The vorticity at which a superconducting disc nucleates in a non-uniform field

The linearized Ginzburg–Landau operator H = (−i∇ − A)² acts on the continuum disc r < 1, with ∂ψ/∂r = 0 at r = 1. The field is B = 4 − 4r², plus a line of 0.5 flux quanta at the centre, where ψ vanishes, so A_φ = 0.5/r + 2r − r³. Which angular factor e^(imφ) has the lowest level E, and what is E?

Bounds are rounded outwards (lower ones down, upper ones up). Gaps come from the printed numbers.

The enclosed flux is Φ = 0.5 + 2r² − r⁴ quanta, and sector m has the potential (m − Φ)²/r². Since 0.5 ≤ Φ ≤ 1.5, any m < 0 or m > 2 has a higher potential everywhere than the nearer of those two, and can't be lowest. Put x = r² and write the radial function as r^|m − 0.5| f(x). For f > 0 obeying the boundary conditions, a sector's lowest level lies within the range of Hf/f (Barta). When its numerator and denominator are expanded in x^j(1 − x)^(n − j), with n the larger degree, Hf/f is a weighted mean of the ratios of their coefficients. Numerical solutions suggest separating the sectors at 2.2.

m = 1: Hf = −4x f″ − 6f′ − (2 − 5x + 4x² − x³)f, with f′(1) = −(1/4)f(1).
  f = 5 − x, f′ = −1,
  Hf/f = (−4 + 27x − 25x² + 9x³ − x⁴)/(5 − x).
The ratios are −4/5 ≈ −0.80, 11/19 ≈ 0.58, 32/27 ≈ 1.19, 24/17 ≈ 1.41, 6/4 ≈ 1.50, all below 2.2.

m = 0: Hf = −4x f″ − 6f′ + (2 + 3x − 4x² + x³)f, with f′(1) = −(1/4)f(1).
  f = 5 − x, f′ = −1,
  Hf/f = (16 + 13x − 23x² + 9x³ − x⁴)/(5 − x).
The ratios are 16/5 ≈ 3.20, 77/19 ≈ 4.05, 112/27 ≈ 4.15, 66/17 ≈ 3.88, 14/4 ≈ 3.50, all above 2.2.

m = 2: Hf = −4x f″ − 10f′ − (6 − 7x + 4x² − x³)f, with f′(1) = −(3/4)f(1).
  f = 9 − 8x + 4x² − x³, f′ = −8 + 8x − 3x²,
  Hf/f = (26 − x − 62x² + 75x³ − 31x⁴ + 8x⁵ − x⁶)/(9 − 8x + 4x² − x³).
The ratios are 26/9 ≈ 2.89, 155/46 ≈ 3.37, 323/99 ≈ 3.26, 337/115 ≈ 2.93, 202/76 ≈ 2.66, 74/27 ≈ 2.74, 14/4 ≈ 3.50, all above 2.2.

So the ground state has m = 1. Polynomials fitted to flatten Hf/f about the numerical energies, checked exactly, for it and for m = 2, which lies about 2.13 higher:
degree | E ≥ | E ≤ | m = 2 level ≥ | ≤ | E's gap/splitting | seconds
3 | 0.82 | 0.99 | 2.83 | 3.23 | 0.080 | 0.01
4 | 0.901 | 0.920 | 3.014 | 3.066 | 0.0089 | 0.01
6 | 0.91076 | 0.91100 | 3.04046 | 3.04103 | 1.1e-4 | 0.02
8 | 0.9108820 | 0.9108837 | 3.0407440 | 3.0407482 | 8.0e-7 | 0.03

The candidate sectors' lowest levels are about 3.789 (m = 0), 0.911 (m = 1) and 3.041 (m = 2).

The lowest sector as B is scaled, with the flux line fixed:
factor | m | lower | upper
0.3 | 1 | 1.0178 | 1.0179
0.55 | 1 | 0.8697 | 0.8698
0.85 | 1 | 0.8535 | 0.8536
1 | 1 | 0.9108 | 0.9109
1.1 | 1 | 0.9730 | 0.9731
So E is lower at factor 0.55 than at 0.3, although the field is stronger.